A moment hierarchy for spins 3/2 on a polyhedron of 3 triangles, 3 quadrilaterals, 3 pentagons and 3 hexagons

All 17 sites have spin s = 3/2. H = Σ J Sᵢ·Sⱼ over 27 bonds:
J = 1 on the path 1–2–…–17, 1–6, 1–8, 2–9, 3–12, 4–15, 5–17, 7–10, 11–17, 13–15, 13–16, 14–16
It has 1.7×10¹⁰ states and 6 site symmetries. Enclose its ground-state energy E₀.

Bounds are rounded outwards (lower ones down, upper ones up). Gaps and percentages come from the printed bounds.

Luttinger–Tisza. As a matrix, J + diag(μ) ⪰ 0 for μ = 3 on {1,2,6…10}, 2.9 on {3,5,11}, 2.73 on {4,12,17}, 1.44 on {13,15,16} and 1.7 on {14}. Then H + ½Σ μSᵢ² is a sum of squares, and E₀ ≥ −½Σ μ s(s+1) = −½(7×3×3.75 + 3×2.9×3.75 + 3×2.73×3.75 + 3×1.44×3.75 + 1.7×3.75) ≥ −82.332. With s² instead, unentangled states have ⟨H⟩ ≥ −49.399.

Or split H into solvable pieces and their symmetry images, and add up the minima. S(A) sums the spins on the sites A:
  S₂·S(1,3,9) ≥ −(3/2)×(9/2 + 1) = −8.25; likewise S₆·S(1,5,7) and S₁₀·S(7,9,11)
  S₄·S(3,5,15) ≥ −(3/2)×(9/2 + 1) = −8.25; likewise S₁₂·S(3,11,13) and S₁₇·S(5,11,16)
  S₈·S(1,7,9) ≥ −(3/2)×(9/2 + 1) = −8.25
  0.5 S(13,14,15,16)² ≥ 0
Subtract the squares' s(s+1) terms, 2×3.75 = 7.5. So E₀ ≥ −3×8.25 − 3×8.25 − 8.25 − 7.5 = −65.25. Luttinger–Tisza's optimum would make S₈·S(1,7,9) ≈ −11.2, below its minimum.

Matrix-product states of spin 1/2 keeping 10, 30, 100 and 300 multiplets (14 s) certify E₀ ≤ −58.687, −59.145, −59.191 and −59.192. From below, minimize ⟨H⟩ over moments that obey ⟨O†O⟩ ≥ 0 for O in a growing span of operators, and two commutator conditions that any ground state meets. Quadratics are Sᵢ·Sⱼ, Sᵢ×Sⱼ and the symmetric traceless tensors SᵢᵃSⱼᵇ (also with i = j). Gaps are relative to the best trial energy, −59.192:
  the identity and the 17 spins, which is Luttinger–Tisza with the best μ (36 moments, <0.1 s): E₀ ≥ −82.149, gap 39%
  + quadratics on the 27 bonds (323 moments, 0.1 s): E₀ ≥ −60.924, gap 2.9%
  + quadratics on 69 pairs within distance 2 (1101 moments, 1 s): E₀ ≥ −60.361, gap 2.0%
  + quadratics on all 136 pairs (1792 moments, 5 s): E₀ ≥ −60.088, gap 1.5%
  + ⟨[H, Sᵢ·Sⱼ×Sₖ]⟩ = 0 (1792 moments, 4 s): E₀ ≥ −60.057, gap 1.5%
  + ⟨[O†, [H, O]]⟩ ≥ 0 (1792 moments, 11 s): E₀ ≥ −59.938, gap 1.3%
So −3.5258 ≤ E₀/17 ≤ −3.4818. Entanglement gains at least −49.399 + 59.192 = 9.793, and the enclosure's width, 0.746, is 7.6% of that.

The quadratics gain 22.061 in reaching −60.088. That bound falls to −61.972 (9% of the gain lost) without Sᵢ·Sⱼ, falls to −71.979 (54% of the gain lost) without Sᵢ×Sⱼ and falls to −60.094 (under 1% of the gain lost) without the tensors.

Uncertified mean ⟨Sᵢ·Sⱼ⟩ in the last relaxation (trial state in brackets), for 39 of the 136 pairs:
  distance 1: −2.64 (−2.63) on 6 pairs like 1–2, −2.68 (−2.67) on 3 pairs like 1–8, −2.58 (−2.55) on 3 pairs like 2–3, −2.46 (−2.49) on 6 pairs like 3–4, −2.48 (−2.15) on 3 pairs like 4–15, −1.66 (−1.47) on 3 pairs like 13–14, −0.37 (−0.64) on 3 pairs like 13–15
  distance 2: 1.93 (1.94) on 6 pairs like 1–3
  distance 3: −1.70 (−1.77) on 3 pairs like 1–4
  distance 4: 1.80 (1.83) on 3 pairs like 1–11
The pieces' gap of 10% arises as the trial state's unrounded correlations give S₂·S(1,3,9) ≈ −7.82 against −8.25, S₄·S(3,5,15) ≈ −7.1 against −8.25, S₈·S(1,7,9) ≈ −8.00 against −8.25 and 0.5 S(13,14,15,16)² ≈ 1.2 against 0.

With ⟨H⟩ at most the trial energy, quadratics and commutators certify that in any ground state ⟨Sᵢ·Sⱼ⟩, averaged over the 3 pairs like 13–15, is in [−1.21, 0.63], which leaves its sign open. Likewise S(S+1) ≤ 4.7, so the total spin is at most 3/2.